Weighted cluster bounds for the extended Hubbard model on a chain with triangles, four-rings and four sites per cell at n = 1/4

Spin-½ electrons move on an infinite one-dimensional lattice with sites A, B, C and D in each cell. Each cell's bonds, with the far end's cell offset in brackets, are of five types:
  α: A–B, A–C
  β: B–C
  γ: B–D, D–C(1)
  δ: A–A(1)
  ζ: B–C(1)
Coordination numbers are 4 for A, B and C, and 2 for D.

  H = Σ_bonds [−t T_ij + V n_i n_j] + Σ_sites U d_i,

with T_ij = Σ_σ (c†_iσ c_jσ + h.c.), n_i = n_i↑ + n_i↓ and d_i = n_i↑ n_i↓. Here t = 1, V = 0.5 and U = 6. There are n = 1/4 electrons per site, or 1 per cell, and e is the ground-state energy per site. How well do clusters of 2 to 7 sites bound e from below?

Bounds are rounded outwards (lower ones down, upper ones up), and levels are rounded down unless marked “about”; a tiny safety margin can shift even round values. Unless stated otherwise, gaps and percentages come from the printed numbers.

Single bonds. Sharing each site's terms equally among its bonds writes H − μ Σ n_i, with μ = −4, as a sum of two-site operators h.
  α, 2 per cell (1 = A, 2 = B): h = −T_12 + 0.5 n_1 n_2 + 1.5(d_1 + d_2) + (n_1 + n_2). With N = 0 to 4 electrons the lowest levels are 0, 0, 3 − 0.5√17 ≥ 0.9384, 4.5 and 9.
  β, 1 per cell (1 = B, 2 = C): the same h as α.
  γ, 2 per cell (1 = B, 2 = D): h = −T_12 + 0.5 n_1 n_2 + 1.5 d_1 + 3 d_2 + n_1 + 2 n_2. The levels are 0, 1.5 − 0.5√5 ≥ 0.3819, 1.8771, 7.75 − 0.25√41 ≥ 6.1492 and 12.5.
  δ, 1 per cell (1 = A, 2 = A): the same h as α.
  ζ, 1 per cell (1 = B, 2 = C): the same h as α.
A cell has ⟨Σ n_i⟩ = 1, so e ≥ [2 × (0) + 0 + 2 × (0) + 0 + 0 − 4]/4 = −1.0000.

Upper bounds come from trial states. Uncorrelated sites, filled at random so as to minimize just the on-site terms, have energy 7/128. A Hartree–Fock state in a doubled cell (local spins up to 0.08, hardly any net spin) gives e ≤ −0.6991. Matrix-product states of bond dimension 16, 40 and 100 give e ≤ −0.7347, −0.7388 and −0.7396. A gap is the distance from a lower bound to −0.7396, relative to the energy 7/128 + 0.7396 ≈ 0.7943 gained over the uncorrelated sites.

Anderson's clusters. Averaging a ground state over the lattice's symmetries keeps its energy and gives equivalent terms equal means. The equivalent sites are B ~ C. So if a cluster operator h has the same total coefficient, for each type of term, as one cell of H − μ Σ n_i, then 4e − μ = ⟨h⟩, which is at least the lowest level λ of h over all sectors of particle number and Sᶻ. Each bound has its own best μ, and a cluster's means refer to a mixture of the lowest states of h with the right density. Several clusters (I, II, …) may share h, and then their λ add. In equal sharing, each of them counts once for every symmetric copy that it has per cell. The table gives the lower bound on e when each total is shared equally, and when the shares are optimized. Sites are named by position, so B1 is site B of cell 1.
row | sites | shape | bonds | largest sector | equal weights | optimized | gap | seconds
(a) | A0 B0 C0; B0 D0 C1; A0 B0 A1 | triangle; triangle; path | 2α 1β; 2γ 1ζ; 1α 1δ | 9 | −1.0191 | −0.9272 | 24% | 0.2
(b) | A0 B0 C0 D0; A0 B0 A1 C1 | triangle, one dangling site; 4-ring | 2α 1β 1γ; 2α 1δ 1ζ | 36 | −0.9366 | −0.8904 | 19% | 0.2
(c) | A0 B0 D0 C1; A0 B0 C0 A1 | triangle, one dangling site; triangle, one dangling site | 1α 2γ 1ζ; 2α 1β 1δ | 36 | −0.9488 | −0.8925 | 19% | 0.2
(d) | A0 B0 D0 A1 C1; A0 B0 C0 D0 C1 | triangle, 4-ring; two triangles | 2α 2γ 1δ 1ζ; 2α 1β 2γ 1ζ | 100 | −0.9332 | −0.8557 | 15% | 0.6
(e) | A0 B0 C0 D0 C1; A0 A1 B1 C1 A2 | two triangles; triangle, two dangling sites | 2α 1β 2γ 1ζ; 2α 1β 2δ | 100 | −0.9211 | −0.8490 | 14% | 0.5
(f) | A0 B0 C0 D0 A1 C1 | two triangles, 4-ring | 3α 1β 2γ 1δ 1ζ | 400 | −0.8611 | −0.8374 | 12% | 0.5
(g) | A0 B0 C0 D0 A1 B1 C1 | three triangles, 4-ring | 4α 2β 2γ 1δ 1ζ | 1225 | −0.8993 | −0.8343 | 12% | 1
With equal weights (g) loses to some smaller cluster. Optimized, (d) with 5 sites beats every equal-weight row.

Number the sites as listed, from 1. Row (a) has bonds α 12 13, β 23 in I, γ 12 23, ζ 13 in II and α 12, δ 13 in III. Its optimized weights, at μ = −3.66, round to
  h on I = −0.6(T_12 + T_13)/2 − T_23 + 1.2 d_1 + 4(d_2 + d_3)/2 + 0.5(n_1 n_2 + n_1 n_3)/2 + 0.5 n_2 n_3 + 0.53 n_1 + 2.68(n_2 + n_3)/2.
  h on II = −2(T_12 + T_23)/2 − T_13 + 4(d_1 + d_3)/2 + 6 d_2 + (n_1 n_2 + n_2 n_3)/2 + 0.5 n_1 n_3 + 3.09(n_1 + n_3)/2 + 3.66 n_2.
  h on III = −1.4 T_12 − T_13 + 2.4 d_1 + 2.4 d_3 + 4 d_2 + 0.5 n_1 n_2 + 0.5 n_1 n_3 + 2.18 n_1 + 0.95 n_3 + 1.55 n_2.
With 0, 1, 2, … electrons the lowest levels are about 0.000, 0.0002, 0.61, 2.52, 5.05, 9.78, 15.62 on I; 0.000, −0.001, 1.04, 5.26, 10.71, 17.57, 29.50 on II; 0.000, −0.048, 0.72, 3.30, 7.30, 14.05, 22.16 on III. The proved minima give e ≥ [−0.0001 − 0.0013 − 0.0482 − 3.66]/4 = −0.9274. A separate certificate, not shown, has less rounded coefficients, and its own minima over all particle numbers give −0.9272.

Row (b) has bonds α 12 13, β 23, γ 24 in I and α 12 34, δ 13, ζ 24 in II. Its optimized weights, at μ = −2.57, round to
  h on I = −0.69 T_12 − 0.42 T_13 − T_23 − 2 T_24 + 0.91 d_1 + 1.68 d_2 + 2.11 d_3 + 6 d_4 − 1.32 n_1 n_2 − 0.92 n_1 n_3 + 0.5 n_2 n_3 + n_2 n_4 + 1.42 n_1 + 3.1 n_2 + 1.33 n_3 + 2.57 n_4.
  h on II = −0.89(T_12 + T_34)/2 − T_13 − T_24 + 5.09(d_1 + d_3)/2 + 8.21(d_2 + d_4)/2 + 3.24(n_1 n_2 + n_3 n_4)/2 + 0.5 n_1 n_3 + 0.5 n_2 n_4 + 1.15(n_1 + n_3)/2 + 0.71(n_2 + n_4)/2.
The levels are about 0.000, 0.002, 0.003, 0.85, 1.61, 3.39, 6.24, 13.34, 24.58 on I; 0.00, −0.993, −0.992, 0.91, 3.89, 9.20, 15.68, 24.15, 33.98 on II. The proved minima give e ≥ [−0.0001 − 0.9934 − 2.57]/4 ≥ −0.8909. A separate certificate with less rounded coefficients gives −0.8904.

Row (g) has bonds α 12 13 56 57, β 23 67, γ 24 47, δ 15, ζ 27. In its certificate, at μ = −2.86, h is the sum over rows of the coefficient times the average of the operators.
operators | equal share | mean at equal shares (uncertified) | optimized coefficient, rounded
T_ij on α bonds, total −2:
  T_12, T_57 | 1/2 | 0.67 | −1.82
  T_13, T_56 | 1/2 | 0.37 | −0.18
d_i on B and C, total 12:
  d_2, d_7 | 1/2 | 0.02 | 10.54
  d_3, d_6 | 1/2 | 0.0009 | 1.46
n_i n_j on α bonds, total 1:
  n_1 n_2, n_5 n_7 | 1/2 | 0.08 | 0.56
  n_1 n_3, n_5 n_6 | 1/2 | 0.01 | 0.44
n_i on B and C, total 5.72:
  n_2, n_7 | 1/2 | 0.44 | 4.85
  n_3, n_6 | 1/2 | 0.12 | 0.87
The terms that leave no choice add −(T_23 + T_67)/2 − 2(T_24 + T_47)/2 − T_15 − T_27 + 6(d_1 + d_5)/2 + 6 d_4 + 0.5(n_2 n_3 + n_6 n_7)/2 + (n_2 n_4 + n_4 n_7)/2 + 0.5 n_1 n_5 + 0.5 n_2 n_7 + 2.86(n_1 + n_5)/2 + 2.86 n_4.
The levels are about 0.00, −0.476, −0.477, 0.08, 0.96, 2.28, 3.81, 6.38, 9.67, 14.68, 20.53, 28.19, 37.52, 48.92, 60.88. The proved minimum gives e ≥ [−0.4774 − 2.86]/4 ≥ −0.8344. A separate certificate with less rounded coefficients gives −0.8343. Equal weights let ⟨n_2⟩ exceed ⟨n_3⟩ by 0.32, and the optimum brings both to about 0.28.

Reweighting (g) gains 0.0650, or 41% of its gap at equal weights. By the unrounded bounds of separate runs, reweighting only n_i gives 93% of that gain, only T_ij gives 59%, only n_i n_j gives 43% and only d_i gives 28%. Reweighting all but n_i gives 92%, all but T_ij gives 99%, all but n_i n_j gives over 99% and all but d_i gives 96%.

The gap 0.0947 of (g) splits among the terms of H by the difference of their uncertified means:
term | coefficient per site | mean in the bound | in the best trial state | part of the gap
T_ij on α bonds | −0.5 | 0.580 | 0.521 | 0.030
T_ij on β bonds | −0.25 | 0.545 | 0.511 | 0.009
T_ij on γ bonds | −0.5 | 0.347 | 0.389 | −0.021
T_ij on δ bonds | −0.25 | 0.639 | 0.362 | 0.069
T_ij on ζ bonds | −0.25 | 0.545 | 0.512 | 0.008
d_i on A | 1.5 | 0.009 | 0.005 | −0.006
n_i n_j on α bonds | 0.25 | 0.048 | 0.040 | −0.002
n_i n_j on β bonds | 0.125 | 0.037 | 0.050 | 0.002
n_i n_j on ζ bonds | 0.125 | 0.037 | 0.049 | 0.002
Four smaller terms, not listed, make up 0.004.

Result: −0.8343 ≤ e ≤ −0.7396, a gap of 12%. The lower bound comes from the separate certificate for row (g). The best mean-field energy found, −0.6991, is too high by 0.0405 to 0.1352.